How low can the lattice energy of rigid-ion Mn₂Nb₂O₇ be, over all crystal structures?

Ions are modelled as classical hard spheres with central point charges: Mn²⁺ of radius 0.85 Å, Nb⁵⁺ of radius 0.65 Å and O²⁻ of radius 1.4 Å. Two ions that don't overlap have the energy Z_i Z_j/r, with r in Å, so the unit is e²/(4πε₀ Å), about 14.4 eV. The radii only define a model, which needn't reproduce a real compound. Bound E₀, the infimum of the Ewald energy per formula unit over all periodic arrangements with the composition Mn₂Nb₂O₇, at any density and with any cell.

Bounds are rounded outwards (lower ones down, upper ones up). Gaps come from the printed bounds.

Onsager spreads each charge over its ion's surface. By Newton's theorem no pair energy changes, and the total with the self-energies Z²/(2R) is a nonnegative field energy. So E₀ ≥ −(8/0.85 + 50/0.65 + 28/1.4)/2 ≈ −(9.4118 + 76.9231 + 20)/2 ≥ −53.2. Shells of like sign may overlap, since that only lowers their repulsion. So the cations' shells can grow by δ if the anions' shrink by δ. The best δ solves 8/(0.85 + δ)² + 50/(0.65 + δ)² = 28/(1.4 − δ)², and δ = 0.55 gives E₀ ≥ −(8/1.4 + 50/1.2 + 28/0.85)/2 ≈ −(5.7143 + 41.6667 + 32.9412)/2 ≥ −40.17.

The contact distances are Mn–Mn 1.7, Mn–Nb 1.5, Mn–O 2.25, Nb–Nb 1.3, Nb–O 2.05, O–O 2.8, and the radius ratios are 0.61 and 0.46. Each structure type (or its antitype) below has its free parameters tuned within a range and is shrunk until ions touch. Only the nearest shells are listed.
type | O around Mn | O around Nb | touching, to 0.5% | volume (Å³) | E, at most
pyrochlore | 2 at 2.33, 6 at 2.72 | 6 at 2.05, 6 at 3.94 | Nb–O | 157 | −31.96
The first is Fd-3m (origin choice 1) with a = 10.78, Mn at (5/8, 5/8, 5/8), Nb at (1/8, 1/8, 1/8), O at (0.195, 0, 0) and (1/2, 1/2, 1/2).
The pyrochlore type lies 8.21 above the better smearing bound. No shells overlap in it, so all of that is field energy.

More generally, replace each pair energy by a smooth h_ij(r) that is no larger beyond contact. If the matrix of Fourier transforms ĥ_ij(k) is positive semidefinite, the sum of h over all pairs and self-pairs is a sum of squares over k, so E₀ ≥ −[2h_MnMn(0) + 2h_NbNb(0) + 7h_OO(0)]/2. A semidefinite program takes h_ij as a Gaussian-smoothed pair energy plus a polynomial in r² times a Gaussian, and interval arithmetic verifies it. Its dual is the relaxed optimum, a set of neighbour shells (uncertified, and counted only above 0.02 neighbours) that no crystal need have. Gaps are relative to the best lattice energy found.
method | O touching Mn | O touching Nb | h_MnMn(0), h_NbNb(0), h_OO(0) | lower bound | gap | seconds (per Gaussian width)
ionic radii | – | – | 4.706, 38.462, 2.857 | −53.2 | 66% | –
shifted radii | – | – | 2.857, 20.833, 4.706 | −40.17 | 26% | –
degree 3 | 3.21 | 9.94 | 2.188, 15.463, 5.002 | −35.16 | 10% | 0.2
degree 7 | 3.24 | 8.4 | 2.210, 15.559, 4.652 | −34.06 | 6.6% | 0.9
degree 15 | 3.21 | 8.3 | 2.2115, 15.5570, 4.6320 | −33.99 | 6.4% | 1.5
degree 23 | 3.21 | 8.3 | 2.212, 15.558, 4.631 | −33.98 | 6.3% | 2.6
So −33.98 ≤ E₀ ≤ −31.96.

nearest shells | relaxed optimum | pyrochlore type
Mn around Mn | 4.12 at 3.95, 10.6 at 6.15 | 6 at 3.81, 12 at 6.60
Nb around Mn | 3.21 at 3.75, 2.2 at 5.95 | 6 at 3.81, 6 at 5.39
O around Mn | 3.21 at 2.25, 7.09 at 3.98 | 2 at 2.33, 6 at 2.72
Nb around Nb | 11.5 at 3.56, 0.93 at 4.31 | 6 at 3.81, 12 at 6.60
O around Nb | 8.3 at 2.05, 20.6 at 3.77 | 6 at 2.05, 6 at 3.94
O around O | 12.1 at 2.80, 11.6 at 4.20 | 3.43 at 2.82, 3.43 at 2.97
Without the hard cores between like charges, the bound falls to −35.96, and the optimum has O–O pairs at 2.26.